Barta's bound for the XXZ model on a triangulated polyhedron with 14 vertices

For 14 spins 1/2, H = Σ (−SᵢˣSⱼˣ − SᵢʸSⱼʸ − 0.5 SᵢᶻSⱼᶻ) over 36 bonds: the path 1–2–…–14, 1–4, 1–5, 1–6, 2–4, 2–6, 3–6, 3–7, 4–7, 4–8, 5–8, 5–10, 5–14, 6–14, 7–13, 7–14, 8–10, 8–13, 9–11, 9–13, 10–12, 10–14, 11–13, 12–14. Bound the lowest energy E with total Sᶻ = 0, and the step from E to the lowest energy with Sᶻ = 1.

Bounds are rounded outwards (lower ones down, upper ones up) unless marked “about”, and the stars' minima are rounded down. Errors and the step's range come from the printed bounds.

Every exchange element is −1/2, though the graph has odd loops, so E ≥ min Hψ/ψ for any ψ > 0 on the 3432 configurations with 7 spins down. If a counts antiparallel bonds, ψ = 1 has Hψ/ψ = −4.5 − 0.25a. As a is at most 24 and averages 36×2×7×7/(14×13) = 252/13, −10.5 ≤ E ≤ −9.346.

Take ψ = tᵃ with t = 1.05. Exchanging an antiparallel bond's spins adds −½t^(the change in a) to the diagonal energy. The worst configuration at each a:
a | configurations | down spins of the worst | Hψ/ψ
24 | 166 | {1,4,6,7,9,10,12} | 1.5 − ½(5 + 19t⁻²) ≥ −9.617
22 | 752 | {2,5,6,7,8,10,11} | 1 − ½(2t² + 13 + 7t⁻²) ≥ −9.778
20 | 1128 | {3,5,6,7,8,10,11} | 0.5 − ½(7t² + 12 + t⁻²) ≥ −9.813
18 | 792 | {3,4,5,7,8,10,11} | −½(3t⁴ + 11t² + 3 + t⁻²) ≥ −9.841
16 | 488 | {2,3,4,5,8,9,10} | −0.5 − ½(t⁶ + 6t⁴ + 7t² + 2) ≥ −9.676
14 | 64 | {1,2,4,5,8,9,10} | −1 − ½(4t⁶ + 6t⁴ + 4t²) ≥ −9.532
12 | 32 | {1,3…8} | −1.5 − ½(2t⁶ + 6t⁴ + t² + 3) ≥ −8.538
10 | 8 | {1…6,8} | −2 − ½(3t⁶ + 2t⁴ + 4t² + t⁻²) ≥ −7.885
8 | 2 | {1…7} | −2.5 − ½(4t⁶ + 4t²) ≥ −7.386
So E ≥ −9.841. Raising t worsens the row a = 18, and lowering it a = 22. Numerically, those values of a hold 19% and 29% of the true state's weight.

For comparison, a star of d bonds with Sᶻ = m has its lowest level at −Δ/4 − ½√((d+1)²/4 + (Δ² − 1)m²) if |m| ≤ (d − 1)/2, where Δ = −0.5 is the zz coupling. Its polarized states, at Δd/4, lie higher. H is half the sum of the stars of 4 and 6 bonds around every site, with the minima 0.125 − ½√(2.5² − 0.75×0.5²) and 0.125 − ½√(3.5² − 0.75×0.5²), so E ≥ ½(−6×1.107 − 8×1.612) = −9.769.

The eigenvector certifies −9.45971 ≤ E ≤ −9.45970. Barta's and Rayleigh's bounds, each optimized, with parameters counted after symmetry and errors relative to that upper end:
  tᵃ (1 parameter): −9.791 (3.5%) and −9.431 (0.30%)
  a factor per bond (7 parameters): −9.728 (2.8%) and −9.441 (0.20%)
  + pairs at distance 2 (16 parameters, 0.1 s): −9.493 (0.35%) and −9.45964 (<0.001%)
  + all pairs (18 parameters): −9.487 (0.29%) and −9.45966 (<0.001%)
Rayleigh's best t is about 1.059, and at its unrounded value Barta's bound is about −10.0.

With 6 spins down, such functions give [−9.387, −9.35832]. So by them alone the step lies between −9.387 + 9.45966 = 0.07266 and −9.35832 + 9.487 = 0.12868. That sector's eigenvector certifies [−9.35837, −9.35836], and the two eigenvectors narrow the difference to [0.10133, 0.10135].